Weighted clusters for the spin-1 bilinear-biquadratic model on the bilayer J₁–J₂ square lattice, J = (1, 1, 1), b = 0.8

Spins 1 sit on the infinite bilayer J₁–J₂ square lattice. Its 2D cell has two sites (A1, A2), and A1(1,0) is A1 shifted by (1,0) cells. Each cell's nine bonds form three symmetry classes:
class 1, J₁ = 1: A1–A1(1,0), A1–A1(0,1), A2–A2(1,0), A2–A2(0,1) (in a layer, making separate nets)
class 2, J₂ = 1: A1–A1(1,1), A1–A1(1,−1), A2–A2(1,1), A2–A2(1,−1) (in a layer, making separate nets)
class 3, J₃ = 1: A1–A2 (rungs, making dimers)
H = Σ J [Sᵢ·Sⱼ + b (Sᵢ·Sⱼ)²] counts each bond once, with b = 0.8 and ħ = 1. Bound the ground-state energy per site, e.

Bounds are rounded outwards (lower ones down, upper ones up). Unless stated otherwise, gaps and percentages come from the printed numbers.

Let c₁, c₂, c₃ be the means of ⟨S·S⟩ over each class and q₁, q₂, q₃ those of ⟨(S·S)²⟩ over each class. Then e = 2c₁ + 2c₂ + 0.5 c₃ + 1.6 q₁ + 1.6 q₂ + 0.4 q₃. One bond has S·S = −2, −1, 1 at total spin 0, 1, 2, with levels 1.2, −0.2, 1.8. Term by term, e ≥ −(9/2) × 0.2 = −0.9000.

Any state bounds e from above. These repeat a unit along the given cell vectors, perhaps with commuting or disjoint gates on top, so that interval arithmetic can evaluate them on the infinite lattice.
optimized unit | repeated by | e ≤
eight unentangled spins | (2,0) (0,2) | 3.4449
two 8-site clusters | (2,2) (2,−2) | 3.2217
two 8-site clusters joined by four 3-site and two 2-site gates | (2,2) (2,−2) | 3.1482

For Anderson's cluster bound, spread one cell's total couplings, 4 for c₁, 4 for c₂, 1 for c₃, 3.2 for q₁, 3.2 for q₂ and 0.8 for q₃, over the matching terms in a cluster, to make an operator W. Averaged over its symmetry copies, ⟨W⟩ = 2e in the ground state, so e ≥ λ/2 for its lowest eigenvalue λ. The weights can be tuned, and other terms added with weights that cancel over equivalent places, since neither changes that average. These are five of 25 clusters tried with tuned weights, each the best trade-off of bound and simplicity in its size range, except IV, picked as a weaker contrast:
I, a tetrahedron with one of its 16 neighbours: A1, A1(1,0), A1(0,−1), A1(1,−1), A2(0,−1)
II, a triangle with three of its 15 neighbours: A1, A1(1,0), A1(0,−1), A1(1,−1), A2, A1(−1,1)
III, a triangle with five of its 15 neighbours: A1, A1(1,0), A1(0,−1), A1(1,−1), A2, A1(−1,1), A1(−1,0), A1(0,1)
IV, a tetrahedron with four of its 16 neighbours: A1, A1(1,0), A1(0,−1), A1(1,−1), A2, A2(1,0), A2(0,−1), A2(1,−1)
V, A1 with its nine neighbours: A1, A2, A1(1,0), A1(−1,0), A1(0,1), A1(0,−1), A1(1,1), A1(1,−1), A1(−1,1), A1(−1,−1)

The table has certified lower bounds on e, with the number of free weights in brackets. The gap is from a row's best bound to the best trial state's energy, relative to 1.6518, that state's depth below the infinite-temperature energy 4.8.
cluster | sites | bonds by class | equal weights | tuned weights | added pair terms | added four-site terms | gap | seconds
I | 5 | 4+2+1 | 1.2743 | 1.3371 (4) | none free | none free | 110% | 0.2
II | 6 | 4+3+1 | 1.1963 | 1.8941 (6) | 1.8949 (8) | 1.8977 (9) | 76% | 0.3
III | 8 | 8+6+1 | 1.8668 | 2.2473 (6) | none free | 2.2584 (11) | 54% | 1
IV | 8 | 8+4+4 | 1.5622 | none free | none free | none free | 96% | 0.1
V | 10 | 12+8+1 | 1.9179 | 2.5974 (4) | 2.6019 (6) | not run | 33% | 12
On V, tuned weights close 55% of the gap from 1.9179 and added pair terms 0.37%. The 6 sites of II beat the 8 of IV by 0.3355.

Number the sites of V from 1 to 10. Each row's terms share its weight evenly.
for | terms | equal weight | mean in a ground state of that W | tuned weight
c₁ | 1–3, 1–4, 1–5, 1–6 | 4/3 | 0.123 | 2.78
c₁ | 3–7, 3–8, 4–9, 4–10, 5–7, 5–9, 6–8, 6–10 | 8/3 | −0.649 | 1.22
c₂ | 1–7, 1–8, 1–9, 1–10 | 2 | −0.463 | 3.12
c₂ | 3–5, 3–6, 4–5, 4–6 | 2 | −0.643 | 0.88
c₃ | 1–2 | 1 | −0.997 | 1
q₁ | 1–3, 1–4, 1–5, 1–6 | 16/15 | 1.334 | 2.43
q₁ | 3–7, 3–8, 4–9, 4–10, 5–7, 5–9, 6–8, 6–10 | 32/15 | 1.168 | 0.77
q₂ | 1–7, 1–8, 1–9, 1–10 | 1.6 | 1.259 | 2.66
q₂ | 3–5, 3–6, 4–5, 4–6 | 1.6 | 1.177 | 0.54
q₃ | 1–2 | 0.8 | 1.001 | 0.8
Equal weights let c₁ be −0.649 on 3–7 but 0.123 on the equivalent 1–3. Tuning gives these two terms the weights 0.15 and 0.70, and both means become −0.286 in a mixture of the tuned W's lowest states. For total Sᶻ = 2, 3, 4, 5, 6, W's lowest levels are 5.1944, 5.1944, 5.1944, 5.2054, 5.3377, and no other sector goes below the least of them. With these rounded weights, interval Cholesky factorization proves W ≥ 5.1943, so e ≥ 2.5971. The table's 2.5974 comes from a separate certificate, with the weights tuned to seven decimals.

That optimum still tells apart operators that the lattice makes equivalent. Added terms equalize the sets (a) and (b) in turn.
set | added terms | mean just before its turn | weight
(a) | (S·S)² on 3–4, 5–6 | 1.322 | 0.17
(a) | (S·S)² on 7–8, 7–9, 8–10, 9–10 | 1.245 | −0.17
(b) | S·S on 3–4, 5–6 | 0.419 | 0.13
(b) | S·S on 7–8, 7–9, 8–10, 9–10 | 0.350 | −0.13
The ten earlier weights are now 2.83, 1.17, 3.1, 0.9, 1, 2.49, 0.71, 2.6, 0.6, 0.8. With this rounding, W ≥ 5.2028, so e ≥ 2.6014, a gain of 0.0043. With unrounded weights, the two steps bring 40% and 60% of the gain. The table's 2.6019 comes from a separate certificate, with the weights tuned to seven decimals.

The best lower bound is the table's entry for V with added pair terms, whose certificate isn't printed. So 2.6019 ≤ e ≤ 3.1482, which is 0.2967 to 0.8430 below the unentangled state's 3.4449.
uncertified mean | optimum of cluster V | best trial state | difference × coefficient in e
c₁ | −0.2957 | −0.1672 | 0.2570
c₂ | −0.5421 | −0.7803 | −0.4764
c₃ | −0.7396 | −0.7015 | 0.0191
q₁ | 1.2671 | 1.1851 | −0.1312
q₂ | 1.2985 | 1.7418 | 0.7093
q₃ | 1.3559 | 1.7770 | 0.1684
The last column adds up to 0.5462, which differs from cluster V's gap of 0.5463 owing to rounding.

Retuning cluster III, without added terms, at other values of b gives these bounds, beside some of its uncertified means:
b | e ≥ | q₁ | q₂ | q₃
0.2 | −1.7417 | 1.26 | 2.30 | 2.08
0.4 | −0.1948 | 1.20 | 1.94 | 1.96
0.6 | 1.1048 | 1.28 | 1.30 | 1.39
1 | 3.3417 | 1.25 | 1.13 | 1.13
1.2 | 4.3852 | 1.24 | 1.09 | 1.02
1.6 | 6.4385 | 1.23 | 1.07 | 1.01
Used as a trial state at another b, the original ground state has energy e + (2q₁ + 2q₂ + 0.5 q₃)(b − 0.8), which can't be below that row's bound. Since e ≤ 3.1482, b = 0.2 gives 2q₁ + 2q₂ + 0.5 q₃ ≤ (−1.7417 − 3.1482)/(−0.6) ≤ 8.150.